A one-dimensional cluster A₂B with contact forces

The real line holds two bosons A of mass 5 and one particle B of mass 9. H = Σpᵢ²/2mᵢ + Σgᵢⱼδ(xᵢ − xⱼ) over three pairs (ħ = 1), where g(AA) = −1 and g(AB) = −2. Is A₂B stable, and where is the bottom E of its spectrum?

Decimal bounds, including those on the margin of stability, are rounded outwards (lower ones down, upper ones up). Percentages come from the printed bounds.

A pair of reduced mass μ has the cusp exp(−κ|x|), with κ = −μg: κ(AA) = 1 × 5/2 = 5/2 and κ(AB) = 2 × 45/14 = 45/7. So A₂ is bound at −½ × 5/2 × 1 = −5/4 and AB is bound at −½ × 45/7 × 2 = −45/7.

Hall–Post: the internal kinetic energy is the sum of the pairs' relative ones with weights (mᵢ + mⱼ)/19, and each weight divides that pair's energy. That gives E ≥ −(5/4)/(10/19) − 2 × (45/7)/(14/19) = −7771/392 ≥ −19.8240.

Barta: E is at least the least Hψ/ψ of any positive ψ. The product ψ of the three cusps cancels every δ, and decays in each gap at the rate a = Σκ of the pairs spanning it. With vᵢ = −∂ᵢ ln ψ/mᵢ, the two orderings up to reflection have
ordering | a | v | Hψ/ψ = −Σ½mv² | probability
AAB | 125/14, 90/7 | −25/14, −11/14, 10/7 | −3125/392 − 605/392 − 450/49 = −3665/196 | 25/43
ABA | 125/14, 125/14 | −25/14, 0, 25/14 | −3125/392 − 3125/392 = −3125/196 | 18/43
The least value, in AAB, proves E ≥ −3665/196 ≥ −18.6990. The probabilities go as 1/Πa, halved for ABA with no separate mirror image, and averaging gives E ≤ −21125/1204 ≤ −17.5456.

The v need not be a gradient. Squaring ∂ᵢ + mᵢvᵢ proves E ≥ −max Σ½mv² whenever the separation speeds of two neighbours, before and after their exchange, add up to at least −2g: 2 for AA and 4 for AB. The optimum rounds to this, with v reversed and negated in mirror images.
ordering | v | Σ½mv²
AAB | −1.75, −0.75, 1.38 | 17.6323
ABA | −1.87, 0, 1.87 | 17.4845
In AAB, for instance, AA has 2 × 1 = 2 and AB has 2.13 + 1.87 = 4 with ABA. Hence E ≥ −17.6323.

For an upper bound, let the rate in a gap depend freely on the two groups that it separates: a = 9.1 for A–AB and 12.6 for B–A₂.
ordering | probability | v | Σ½mv² | contacts Σga
AAB | 0.5909 | −1.82, −0.7, 1.4 | 18.33 | −9.1 − 25.2 = −34.3
ABA | 0.4091 | −1.82, 0, 1.82 | 16.56 | −18.2 − 18.2 = −36.4
The unrounded entries give E ≤ −17.5547, and sums of 3, 8 and 24 such functions, with identical particles told apart and then symmetrized, give −17.5607, −17.5618 and −17.5623 (0.56 s).

Against E ≤ −17.5623, relative gaps are 13% for Hall–Post, 6.5% for Barta and 0.062% for the unrounded v, whose bound is −17.5732 (6 ms). Uncertified, the optimum's multipliers (and the trial state) give probability 0.601 (0.593) to AAB and 0.399 (0.407) to ABA, while ⟨δ⟩ is 5.24 (5.30) for AA and 7.48 (7.46) for AB.

Thresholds are −45/7 for A + AB and −5/4 for B + A₂. So A₂B is stable, by at least 11.1337 and at most 11.1447, against A + AB.